Two strictly correlated electrons in a spherical harmonic dot

In continuous three-dimensional space, two electrons have the angle-averaged density ρ of oscillator orbitals of unit length. By radial nodes and angular momentum, the occupations are 6/5 in (0, 0) and 4/5 in (0, 3). Pairs at distance d repel with w = 1/d. V is the least mean repulsion of any plan, a joint distribution of the two positions with density ρ.

Bounds on the repulsion are rounded outwards (lower ones down, upper ones up). Percentages come from the printed numbers, and the most that a wavefunction can save is rounded up.

The distance is at most r₁ + r₂, with equality on opposite sides of the centre. Its mean is therefore at most ∫rρ ≈ 1.2·1.128 + 0.8·2.063 = 3.004, and as w is falling and convex, V ≥ w(∫rρ) ≥ 0.332. Placing the second electron at −r₁ gives V ≤ ∫ρ/(4r) ≤ 0.442. Convexity also makes it best to match small radii with large ones, since swapping partners brings two distances closer together whenever one pair has both larger radii. With N(r) the mean number within r, the optimal plan has N(r₁) = t and N(r₂) = 2 − t, for t uniform in (0, 1). The two radii meet at r = 1.46.

To bound its energy, cut t into K equal slices. Since w is convex, a pair's mean repulsion in a slice is at least w at its mean distance (Jensen), and at most the chord of w there, drawn across all distances that the positions' ranges allow (w at the least, if they are unbounded). For K = 5, with the chords from unrounded radii:
t | inner radius | outer radius | mean distance | repulsion ≥ | ≤
0 to 0.2 | 0 to 0.658 | 2.41 to ∞ | 0.4791 + 2.719 | 0.3126 | 0.4152
0.2 to 0.4 | 0.658 to 0.883 | 2.10 to 2.41 | 0.7752 + 2.245 | 0.3311 | 0.3337
0.4 to 0.6 | 0.883 to 1.08 | 1.87 to 2.10 | 0.9804 + 1.981 | 0.3376 | 0.3395
0.6 to 0.8 | 1.08 to 1.26 | 1.66 to 1.87 | 1.1697 + 1.7598 | 0.3413 | 0.3430
0.8 to 1 | 1.26 to 1.46 | 1.46 to 1.66 | 1.359 + 1.555 | 0.3431 | 0.3447

Averaging over the slices, with the last upper bound standing for V in gap/V:
K | V ≥ | V ≤ | gap/V | time
1 | 0.332 | 0.687 | 106% | <0.01 s
2 | 0.333 | 0.429 | 29% | 0.02 s
5 | 0.33314 | 0.35522 | 6.6% | 0.01 s
20 | 0.33327 | 0.33620 | 0.88% | 0.04 s
100 | 0.33329 | 0.33363 | 0.10% | 0.2 s
500 | 0.333299 | 0.333341 | 0.013% | 0.7 s

The dual certificate is the Kantorovich potential u, with u′(r) = w′(r + f), where f is the partner's radius, and u(∞) = 0. Then u(r₁) + u(r₂) − w(d) is greatest on the plan, where it equals 0.640, so V = ∫ρu − 0.640. Uncertified values:
r | N(r) | f | w(r + f) | u(r) | u(f)
0.23 | 0.011 | 3.23 | 0.289 | 0.624 | 0.305
0.39 | 0.049 | 2.86 | 0.308 | 0.610 | 0.338
0.59 | 0.151 | 2.512 | 0.322 | 0.590 | 0.372
0.78 | 0.302 | 2.24 | 0.331 | 0.570 | 0.402
0.93 | 0.448 | 2.042 | 0.336 | 0.553 | 0.424
1.1 | 0.626 | 1.84 | 0.340 | 0.533 | 0.447
1.2 | 0.732 | 1.725 | 0.342 | 0.522 | 0.460
1.4 | 0.942 | 1.513 | 0.343 | 0.498 | 0.485
1.5 | 1.045 | 1.412 | 0.343 | 0.487 | 0.497
1.8 | 1.339 | 1.13 | 0.341 | 0.451 | 0.530
2.1 | 1.599 | 0.884 | 0.335 | 0.417 | 0.558
2.5 | 1.844 | 0.598 | 0.323 | 0.374 | 0.589

Two independent electrons with this density would repel by half the Hartree energy, 0.6001. Keeping one inside r = 1.46 and one outside, at random angles, gives the outer one's ⟨1/r⟩ = 0.5071, which gains 35% of the possible saving. No wavefunction with this density can save more than 44.5% of the 0.6001.